Bose–Bose mixture on the breathing kagome lattice at filling 1/4 + 1/4

Each site of the infinite breathing kagome lattice (up and down triangles share corners) holds any number of bosons a and b, with n = n_a + n_b. A site has 2 up bonds and 2 down bonds.
H = −Σ_up K_ij − ½ Σ_down K_ij + Σ u_i, with K_ij = a_i†a_j + ½b_i†b_j + h.c. and u = 6n_a(n_a − 1) + 6n_b(n_b − 1) + 9n_a n_b.
Bound e, the lowest energy per site at mean density ⟨n_a⟩ = 1/4 and ⟨n_b⟩ = 1/4.

Bounds and percentage ranges are rounded outwards (lower ends down, upper ends up). Gaps and other percentages come from the printed numbers.

Anderson's bound writes H as a sum of overlapping cluster Hamiltonians h, each at least its lowest level. A chemical potential handles the density: replacing u by v = u + 0.8n_a − 0.7n_b shifts e by 0.025. Each h conserves N = Σ n, so small N can be diagonalized (levels at or near the minimum are rounded down, to certified floors). For the tail of large N, h is bounded by a sum of one-site floors, since K_ij ≤ κ_i + κ_j with κ = n_a + ½n_b, and minimizing over the composition gives u ≥ (21/4)n² − 6n. Of the coefficients of n_a and n_b, the lower is used for n.
An up bond has h = −K₁₂ + (1/3)(v₁ + v₂). On |a, b⟩, |ab, 0⟩ (symmetrized) it is [1/30, −3/2; −3/2, 91/30]. For N = 0…2 the lowest levels, with their (N_a, N_b), are 0, −0.7334 (1, 0), −0.703 (0, 2). For whole n the floor is 1.75n² − (41/15)n ≥ 3n − 67/15 on each end, so h ≥ 3N − 134/15, which is at least 0.0666 from N = 3 on.
A down bond has 1/2 times the h of an up bond.
So e ≥ −0.025 − 0.7334 − 0.3667 ≥ −1.126.

For the star of bonds around a site, let h be 0.54u + 0.69n_a + 0.01n_b at the centre, plus the mean of 0.31u + 0.42n_a + 0.04n_b − K over its 2 up neighbours, plus the mean of 0.15u + 0.17n_a + 0.02n_b − 0.5K over its 2 down neighbours. For N = 0…7 the lowest levels, with their (N_a, N_b), are 0, −0.396 (1, 0), −0.5001 (2, 0), −0.5006 (1, 2), −0.438 (0, 4), −0.172 (0, 5), 0.548 (1, 5), 1.326 (2, 5). For whole n the floor is 2.835n² − 4.05n ≥ n − 2.215 on the centre, 0.81375n² − 1.22n ≥ n − 1.40625 on each of 2 tips and 0.39375n² − 0.615n ≥ n − 1.655 on each of 2 tips, so h ≥ N − 8.3375, which is at least −0.3375 from N = 8 on. The stars add up to H with u replaced by u + 1.28n_a + 0.07n_b, so e ≥ −0.3375 − 0.5006 ≥ −0.839.

Trial states bound e from above. The best Gutzwiller product of one-site states that was found has probabilities P(0), P(1), … ≈ 0.512, 0.476, 0.012, <0.001, … with |⟨a⟩| = 0.43 and |⟨b⟩| = 0.42. From its unrounded amplitudes, on-site energy 0.123 and hopping −0.817 give e ≤ −0.694. Products of clusters of 2 sites, holding 1/3 of the up bonds and 1/6 of the down bonds, give −0.707. Those of 3 sites, holding all the up bonds, give −0.745.

In the table, a cluster's bonds first have equal weights within a class, each with its share of its ends. Then each u, n_a, n_b and bond gets its own weight. The chemical potential is optimized for every entry. Sectors up to the listed N are certified one by one, on symmetric states, which hold the lowest level by Perron–Frobenius. A star's rim is the bonds among its tips. Gaps from the reweighted bounds to −0.745 are relative to T = 0.850, the size of the hopping energy in the cluster product.
clusters | sites | N ≤ | states in the largest sector | e ≥ (equal) | e ≥ (reweighted) | gap | seconds
bonds | 2, 2 | 18 | 50 | −1.126 | −1.126 | 45% | 1
pairs of adjacent bonds of one class | 3, 3 | 5 | 32 | −0.926 | −0.918 | 20% | 0.3
triangles | 3, 3 | 5 | 12 | −0.910 | −0.910 | 19% | 0.2
stars | 5 | 8 | 1476 | −0.840 | −0.838 | 11% | 2
stars with their rims | 5 | 8 | 1476 | −0.854 | −0.836 | 11% | 2

Once averaged over the lattice's symmetries, a state has the same ⟨n⟩, ⟨u⟩ and ⟨K⟩ throughout each class, and reweighting exploits that. The optimum of the equally weighted stars with their rims has these uncertified averages:
part | averages | its best share of the class's u or K
α: 1 site of degree 4 | ⟨n⟩ = 0.49, ⟨u⟩ = 0.086 | 0.48
β: 2 sites of degree 2 | ⟨n⟩ = 0.51, ⟨u⟩ = 0.077 | 0.37
γ: 2 sites of degree 2 | ⟨n⟩ = 0.50, ⟨u⟩ = 0.064 | 0.15
2 up bonds α–β | ⟨K⟩ = 0.62 | 0.86
2 down bonds α–γ | ⟨K⟩ = 0.55 | 1.00
1 up bond β–β | ⟨K⟩ = 0.67 | 0.14
1 down bond γ–γ | ⟨K⟩ = 0.66 | <0.01
After reweighting, ⟨u⟩ = 0.095 on sites, ⟨K⟩ = 0.63 on up bonds and ⟨K⟩ = 0.59 to 0.61 on down bonds. Leaving the weights of n, of u or of the bonds unoptimized gives −0.845, −0.841 or −0.853. With all weights free, also making equivalent sites agree on every P(n) up to n = 4 adds nothing visible. At the reweighted optimum (−0.836) the 5-site cluster has N = 2 and 3 with weights 0.50 and 0.50, and P(n) ≈ 0.510, 0.481, 0.009, <0.001, … on a site of degree 4, against 0.510, 0.480, 0.010, <0.001, … in the cluster product. Thus −0.836 ≤ e ≤ −0.745, and the Gutzwiller bound is too high by 6.0% to 17% of T.

With the hopping scaled by s, using reweighted stars with their rims:
s | e ≥ | Gutzwiller e ≤
1/4 | −0.190 | −0.148
1/2 | −0.393 | −0.314
3/4 | −0.609 | −0.496
5/4 | −1.072 | −0.904
3/2 | −1.316 | −1.126
2 | −1.819 | −1.593
As e is concave in s, the true hopping energy at s = 1 is at least (−1.819 + 0.745)/1 = −1.074 and at most (−0.745 + 0.19)/0.75 = −0.74.